Diamagnetism and the Landau bound combined

(a) A particle in the plane has H = Π² + V, where Π = p − A and ħ = 2m = 1. The field curl A is B = 3r/4 + 2, and V = 2r⁴ + r²/2. Enclose its lowest energy E₀ over all angular momenta.
(b) As in (a), with B = 9r/2 + 2.

Bounds are rounded outwards (lower ones down, upper ones up). Gaps and percentages come from the rounded numbers as printed.

(a) As [Π₁, Π₂] = iB, Π² − B is a square. By the diamagnetic inequality also Π² ≥ div W − W² for any radial field W, with div W = W′ + W/r. Mixing them in shares θ and 1 − θ gives H ≥ U = V + θB + (1 − θ)(div W − W²).

θ = 1 has U = 2r⁴ + r²/2 + 3r/4 + 2, and so E₀ ≥ 2.

θ = 0 with W = r²/3 + 3r/2 has
  U = 2r⁴ + r²/2 + (−r⁴/9 − r³ − 9r²/4 + r + 3) = 17r⁴/9 − r³ − 7r²/4 + r + 3
  U − 29/10 = 17r⁴/9 − r³ − 7r²/4 + r + 1/10 = (r − 4/5)²(17r²/9 + 125r/64 + 5/32) + 199r³/2880 + 71r²/7200 ≥ 0
so E₀ ≥ 29/10 = 2.9.

θ = 1/2 with W = r²/4 + 9r/4 has
  U = 2r⁴ + r²/2 + (1/2)(3r/4 + 2) + (1/2)(−r⁴/16 − 9r³/8 − 81r²/16 + 3r/4 + 9/2) = 63r⁴/32 − 9r³/16 − 65r²/32 + 3r/4 + 13/4
  U − 3 = 63r⁴/32 − 9r³/16 − 65r²/32 + 3r/4 + 1/4 = (r − 3/4)²(63r²/32 + 153r/64 + 4/9) + 13r²/4608 + 221r/3072 ≥ 0
so E₀ ≥ 3.

Upper bound. Take A azimuthal, of size r²/4 + r. Radial states see the potential 33r⁴/16 + r³/2 + 3r²/2. The state ψ = e^(−a²r²/2) has ⟨rⁿ⁺²⟩/⟨rⁿ⟩ = (n + 2)/(2a²) and ⟨r⟩ = √π/(2a), and kinetic energy a². So ⟨H⟩ = a² + 33/(8a⁴) + 3√π/(8a³) + 3/(2a²), which has a minimum near a = 1.54, and a = 3/2 gives E₀ ≤ 9/4 + 22/27 + √π/9 + 2/3 = 403/108 + √π/9 < 3.93.

So 3.00 ≤ E₀ ≤ 3.93, a gap of 31% of ⟨Π²⟩ (2.98). Numerically (uncertified) E₀ ≈ 3.893. On the same scale the lower bounds 2.00, 2.90 and 3.00 miss it by 64%, 33% and 30%, and the upper by 1.2%.

(b) θ = 1 has U = 2r⁴ + r²/2 + 9r/2 + 2, and so E₀ ≥ 2.

θ = 0 with W = r²/2 + 3r/2 has
  U = 2r⁴ + r²/2 + (−r⁴/4 − 3r³/2 − 9r²/4 + 3r/2 + 3) = 7r⁴/4 − 3r³/2 − 7r²/4 + 3r/2 + 3
  U − 23/8 = 7r⁴/4 − 3r³/2 − 7r²/4 + 3r/2 + 1/8 = r(r − 1)²(7r/4 + 2) + (1/2)(r − 1/2)² ≥ 0
so E₀ ≥ 23/8 = 2.875.

θ = 2/3 with W = 13r/4 + 1/4 has
  U = 2r⁴ + r²/2 + (2/3)(9r/2 + 2) + (1/3)(−169r²/16 − 13r/8 + 103/16 + 1/(4r)) = 2r⁴ − 145r²/48 + 59r/24 + 167/48 + 1/(12r)
  r(U − 343/81) = 2r⁵ − 145r³/48 + 59r²/24 − 979r/1296 + 1/12 = (r − 1/3)²[(r − 1/2)²(2r + 80/27) + 10r²/27 + 47r/432] + 1/972 ≥ 0
so E₀ ≥ 343/81 > 4.234.

Upper bound. Take A azimuthal, of size 3r²/2 + r. Radial states see the potential 17r⁴/4 + 3r³ + 3r²/2. The state ψ = e^(−a²r²/2) has ⟨rⁿ⁺²⟩/⟨rⁿ⟩ = (n + 2)/(2a²) and ⟨r⟩ = √π/(2a), and kinetic energy a². So ⟨H⟩ = a² + 17/(2a⁴) + 9√π/(4a³) + 3/(2a²), which has a minimum near a = 1.79, and a = 7/4 gives E₀ ≤ 49/16 + 2176/2401 + 144√π/343 + 24/49 < 5.203.

So 4.234 ≤ E₀ ≤ 5.203, a gap of 21% of ⟨Π²⟩ (4.62). Numerically (uncertified) E₀ ≈ 5.1581. On the same scale the lower bounds 2.000, 2.875 and 4.234 miss it by 68%, 49% and 20%, and the upper by 0.97%.